Diffusion coefficient of a generalized exclusion process with up to 3 particles a site

Each site of an infinite chain holds 0 to 3 particles. Strings of adjacent sites change at these rates:
10 ⇌ 01: 2 both ways
11 ⇌ 02: 4 both ways
12 ⇌ 03: 2 both ways
20 ⇌ 11: 4 both ways
21 ⇌ 12: 3 both ways
22 ⇌ 13: 4 both ways
30 ⇌ 21: 2 both ways
31 ⇌ 22: 4 both ways
32 ⇌ 23: 1 both ways
In equilibrium the sites are independent, and 0, 1, 2, 3 have probabilities 1/15, 2/15, 4/15, 8/15. Particles are conserved, so there is no gap: if nothing else is conserved, hydrodynamics predicts that a wave of small wave number k relaxes at the rate Dk². Bound the Green–Kubo coefficient D.

Bounds are rounded outwards (lower ones down, upper ones up). Percentages come from the printed bounds, and the one after “at least” is rounded down.

The density is 34/15, and the particle number's variance per site is χ = 194/225. By the Varadhan–Spohn formula, Dχ is the infimum of ΣPc(d + δG)². The sum is over the forward moves, of probability P, rate c and particle displacement d, and δG is the change in any weighted count G of local patterns. G = 0 gives Dχ ≤ (2/225)(2) + (4/225)(4) + (8/225)(2) + (4/225)(4) + (8/225)(3) + (16/225)(4) + (8/225)(2) + (16/225)(4) + (32/225) = 28/25, so D ≤ 126/97.

Upper bounds. Let N count a pattern, with * for any site. Scaling one count optimally removes b²/A, where b = ΣPc·d·δG and A = ΣPc·δG². For G = N(13) − N(31), the flux Pc, in units of 1/50625, splits by (d, δG) as (1, −2): 1664, (1, −1): 8640, (1, 0): 28924, (1, 1): 17216, (1, 2): 256. The distinct gains from a pattern of up to 2 sites that contains no 0, alone or less its mirror image:
G | b | A | D ≤
N(12) | −136/3375 | 0.3737 | 1.294
N(13) | 64/1125 | 0.7130 | 1.294
N(23) | −32/3375 | 0.5190 | 1.299
N(12) − N(21) | −272/3375 | 0.6624 | 1.288
N(13) − N(31) | 128/1125 | 0.6624 | 1.277
N(23) − N(32) | −64/3375 | 3968/5625 | 1.299
Together, N(13) − N(31) and N(23) − N(32) have A = [[33536,−28800], [−28800,35712]]/50625 and b = (128/1125, −64/3375). The weights −A⁻¹b = (−0.484, −0.363) remove b·A⁻¹b, and give D ≤ 1.244.

Lower bounds. Take other reversible rates a, of either sign, on the same moves, such that forward minus backward rates in a window equal h(window less its last site) − h(window less its first). Then ΣPa·δG = 0 for every G, and Cauchy–Schwarz gives Dχ ≥ (ΣPad)²/Σ(Pa²/c).
With each rule padded to 2 sites, take a = −1 for 10→01, 3 for 11→02, 5 for 12→03, 3 for 20→11, 9 for 21→12, 6 for 22→13, 5 for 30→21, 6 for 31→22, 2 for 32→23. Then h = −[1] + 3[2] + 5[3], where brackets test a pattern. So Dχ ≥ (86/45)²/(851/225), and D ≥ 1.119.

Optimizing over all patterns, or all such rates, within a window:
sites | independent choices of a | D ≥ | D ≤ | seconds
2 | 3 | 1.121 | 1.2432 | 0.01
3 | 3 | 1.121 | 1.2388 | 0.06
4 | 24 | 1.2313 | 1.2383 | 1
5 | 78 | 1.2332 | – | 1

So 1.2332 ≤ D ≤ 1.2383, a width of 0.41% of the upper bound. The uncorrelated estimate G = 0 is too high by at least 4.8%. With the same rates at other densities (a on 4 sites, G on 3):
density | bound from G = 0 | D ≥ | D ≤
258/935 | 1.735 | 1.713 | 1.716
66/65 | 1.371 | 1.278 | 1.295
726/259 | 1.307 | 1.292 | 1.294
18162/6175 | 1.171 | 1.168 | 1.169